The transverse-field Ising model on a 10-site fragment of the triangular lattice, at Γ = 4

With Pauli matrices on 10 sites, H = C − Γ Σ Xᵢ and C = Σ J ZᵢZⱼ over 18 bonds:
J = −1 on 1–2, 1–5, 2–3, 2–5, 2–6, 3–4, 3–6, 3–7, 4–7, 5–6, 5–8, 6–7, 6–8, 6–9, 7–9, 8–9, 8–10, 9–10
Bound the lowest energy E₀.

Bounds are rounded outwards (lower ones down, upper ones up), and the values g(b) are rounded down before they are summed. Errors come from the printed bounds.

C is least, −18, in 2 configurations, such as all up. So −18 − 10×4 = −58 ≤ E₀ ≤ −40, the energy with every X = 1. Give each site half of its bonds' energy, of size at most ½Σ|J|. Xᵢ anticommutes with that, so E₀ ≥ −3×√(4² + 1²) − 6×√(4² + 2²) − √(4² + 3²) ≥ −44.203.

No off-diagonal element is positive, so E₀ ≥ min Hψ/ψ over configurations, for any ψ > 0 (Barta). Take ψ = r^(C/2) with r = 0.8726. If flipping site i raises C by 2bᵢ, then Hψ/ψ = Σ g(bᵢ) with g(b) = −b/2 − 4×0.8726ᵇ, which is at least −4.766 at b = 6, −4.32 at 4, −4.046 at 2, −4 at 0, −4.254 at −2, −4.9 at −4, −6.061 at −6. The worst configuration at each value of C:
C | configurations | down spins of the worst | Hψ/ψ
−18 | 2 | {} | g(6) + 6g(4) + 3g(2) ≥ −42.824
−14 | 6 | {1} | g(6) + 4g(4) + 4g(2) + g(−2) ≥ −42.484
−10 | 36 | {2} | 4g(4) + 4g(2) + g(0) + g(−4) ≥ −42.364
−6 | 124 | {6} | 9g(2) + g(−6) ≥ −42.475
−2 | 282 | {1,6} | 6g(2) + 2g(0) + g(−2) + g(−6) ≥ −42.591
2 | 414 | {1,4,6} | 3g(2) + 4g(0) + 2g(−2) + g(−6) ≥ −42.707
6 | 160 | {2,3,5,7,8,9} | 6g(0) + 3g(−2) + g(−6) ≥ −42.823
So Barta's bound is E₀ ≥ −42.824.

The eigenvector certifies −41.44254 ≤ E₀ ≤ −41.44253. It has mean X ≈ 0.95, and weight ≈ 0.026 on the 2 minima of C. Optimized Barta and Rayleigh bounds, with sizes counted after symmetry, and errors from that upper end relative to the 1.44253 that it gains below −40:
  log ψ ∝ C (1 parameter): −42.820 (95.5%) and −41.411 (2.2%)
  a weight per bond (4 parameters): −42.701 (87%) and −41.413 (2.0%)
  + ZᵢZⱼ at distance 2 (8 parameters): −41.798 (25%) and −41.4410 (0.11%)
  + all ZᵢZⱼ (10 parameters): −41.647 (14%) and −41.44181 (0.050%)
  + any function of each bᵢ (16 parameters): −41.485 (2.9%) and −41.44248 (<0.01%)
Minimizing ⟨H⟩ subject only to ⟨O†O⟩ ≥ 0 needs no enumeration. It gives −41.515 (5.0%; 33 moments) with O spanned by 1 and single Paulis, −41.515 (5.0%; 77 moments) with bond ZZ too and −41.44352 (0.069%; 498 moments, 0.3 s) with all bond strings.

The two simple lower bounds at other fields, each retuned:
Γ | anticommutation ≥ | r | Barta ≥ | E₀ ≤
0.25 | −18.20 | 0.53 | −18.34 | −18.09
1 | −20.83 | 0.675 | −20.71 | −19.57
3 | −35.37 | 0.8332 | −33.94 | −32.18
10 | −101.78 | 0.949 | −101.01 | −100.48